Interstitial ordering on the fcc lattice, with V₁, V₂, V₃, W₁ and W₂

The infinite fcc lattice consists of the integer points (x, y, z) with x + y + z even, with metric R² = x² + y² + z². Each site has an occupation n = 0 or 1, and H = Σ V nᵢnⱼ + Σ W nᵢnⱼnₖ, counting each pair once, with couplings labelled by symmetry class. The particles model guest atoms in the octahedral holes of an fcc host, ignoring any lower symmetry of the host. W₁ acts on every image of the equilateral triangle (0,0,0), (1,1,0), (1,0,1) (8 per site). W₂ acts on every image of the right triangle (0,0,0), (2,0,0), (1,1,0) (12 per site).

class | R² | example | pairs per site
1 | 2 | (0,0,0) to (1,1,0) | 6
2 | 4 | (0,0,0) to (2,0,0) | 3
3 | 6 | (0,0,0) to (2,1,1) | 12

Bound the least energy per site E₀ at each filling θ from 0 to 1/2, for (V₁, V₂, V₃, W₁, W₂) = (6, −2, 1, −1, 1) and (3, −1, 1, 1, 1).

With spatial averages θ = ⟨n⟩, P = ⟨nᵢnⱼ⟩ and T = ⟨nᵢnⱼnₖ⟩, the energy per site is E = 6V₁P₁ + 3V₂P₂ + 12V₃P₃ + 8W₁T₁ + 12W₂T₂. An inequality that holds in every state of a small cluster can be averaged over all the cluster's symmetry images. That makes it a linear constraint on these moments in any configuration, periodic or not. Below, a, b, c, … are the values on a cluster's sites, in order, and brackets give the classes of their pairs. Coexisting domains of two structures attain the chord between their points (θ, E). Kanamori's method proves a chord to be E₀ by writing E minus the chord as a sum of nonnegative terms.

For (6, −2, 1, −1, 1), E = 36P₁ − 6P₂ + 12P₃ − 8T₁ + 12T₂. A search of periodic cells suggests these structures, with moments (θ, P₁, P₂, P₃, T₁, T₂):
I: the empty lattice; (0, 0, 0, 0, 0, 0); E = 0
II: particles only at (0,0,0), with periods (2,0,0), (0,2,0), (0,0,2) (4-site cell); (1/4, 0, 1/4, 0, 0, 0); E = −3/2
III: particles only where y ≡ 0 mod 2 (2-site cell); (1/2, 1/6, 1/2, 1/6, 0, 1/6); E = 7

On the equilateral triangle a (0,0,0), b (1,1,0), c (1,0,1) [all pairs in class 1; abc in T₁], ⟨ab(1−c) + ac(1−b) + bc(1−a)⟩ = 3P₁ − 3T₁, so L₁ = P₁ − T₁ ≥ 0.
On the tetrahedron a (0,0,0), b (2,0,0), c (1,1,0), d (1,0,1) [ac, ad, bc, bd in class 1; ab in 2; abc, abd in T₂; acd, bcd in T₁], ⟨2abcd + a(1−b)(1−c)(1−d) + b(1−a)(1−c)(1−d)⟩ = 2θ − 4P₁ − 2P₂ + 2T₁ + 4T₂, so L₂ = θ − 2P₁ − P₂ + T₁ + 2T₂ ≥ 0.
Chord I–II is exact, as E + 6θ = 14L₁ + 6L₂ + 34P₁ + 12P₃ ≥ 0.
On the tetrahedron a (0,−1,−1), b (2,0,0), c (1,1,0), d (1,0,1) [bc, bd, cd in 1; ab, ac, ad in 3], the integer N = a+b+c+d has ⟨N⟩ = 4θ and ⟨N²⟩ = 4θ + 6P₁ + 6P₃, so (N−1)(N−2) ≥ 0 gives L₃ = 1 − 4θ + 3P₁ + 3P₃ ≥ 0.
On the regular tetrahedron a (0,0,0), b (1,1,0), c (1,0,1), d (0,1,1), add these lines, whose means follow the arrows:
  −4(a + b + c + d) → −16θ
  4(ab + ac + ad + bc + bd + cd) → 24P₁
  −3(abc + abd + acd + bcd) → −12T₁
Over 2⁴ states the least sum is −4, so L₄ = 1 − 4θ + 6P₁ − 3T₁ ≥ 0.
Chord II–III is exact, as E − (34θ − 10) = 6L₂ + 4L₃ + 6L₄ + 4T₁ ≥ 0.

So at chemical potential μ the ground state has θ = 1/4 for −6 < μ < 34. A linear program at fixed θ also bounds E₀, starting from the range that the one-site moment leaves each term alone (Fréchet's inequalities). The table gives its bound at the θ of II and III as larger clusters are admitted, and the worst gap there, relative to the 67/16 by which II beats a random arrangement with the same θ, which has E = 43/16.

θ | 1/4 | 1/2 | gap
each term alone (Fréchet) | −7/2 | −7 | 334%
plus L on ≤ 3 sites | −3/2 | −3 | 239%
plus L on ≤ 4 sites | −3/2 | 7 | 0

For (3, −1, 1, 1, 1), E = 18P₁ − 3P₂ + 12P₃ + 8T₁ + 12T₂. The candidates are:
I: θ = 0, E = 0
II: θ = 1/4, E = −3/4
IV: particles only at (0,0,0), (1,0,1), (1,0,3), with periods (0,2,0), (2,0,2), (2,0,−2) (8-site cell); (3/8, 1/12, 7/24, 1/12, 0, 1/24); E = 17/8
III: θ = 1/2, E = 11/2

Chord I–II is exact, as E + 3θ = 3L₂ + 24P₁ + 12P₃ + 5T₁ + 6T₂ ≥ 0.
On a (1,−1,0), b (0,0,0), c (2,0,0), d (1,1,0), e (1,0,1), add:
  a + b + c + d → 4θ
  −(ae + be + ce + de) − 2(ab + ac + bd + cd) → −12P₁
  −2(ad + bc) → −4P₂
  2(abe + ace + bde + cde) → 8T₁
  3(abc + abd + acd + bcd) + 2(ade + bce) → 16T₂
Over 2⁵ states the least sum is 0, so L₅ = θ − 3P₁ − P₂ + 2T₁ + 4T₂ ≥ 0.
Chord II–IV is exact, as E − (23θ − 13/2) = 4L₃ + (5/2)L₄ + 3L₅ + (19/2)T₁ ≥ 0.
On a (1,−1,0), b (0,0,0), c (2,0,0), d (1,1,0), e (0,−1,1), f (1,0,1), g (0,1,1), add:
  −(a + d + e + f + g) − 2c → −7θ
  ac + cd + cf − bf → 2P₁
  ag + ce + cg + de → 4P₃
  abf + aef + bdf + bef + bfg + dfg → 6T₁
  adf + bcf + efg → 3T₂
Over 2⁷ states the least sum is −2, so L₆ = 2 − 7θ + 2P₁ + 4P₃ + 6T₁ + 3T₂ ≥ 0.
Chord IV–III is exact, as E − (27θ − 8) = 3L₂ + (4/3)L₃ + (8/3)L₄ + 2L₆ + T₁ ≥ 0.
So θ = 1/4 for −3 < μ < 23 and θ = 3/8 for 23 < μ < 27. At θ = 1/2 the linear program's bound, with Fréchet's inequalities always kept, drops from 11/2 to 389/74 without L₂, 215/42 without L₃, 3 without L₄ and 5 without L₆. No other single L matters there.

The searches whose results were kept took 0.2 s, with candidate clusters and inequalities already listed.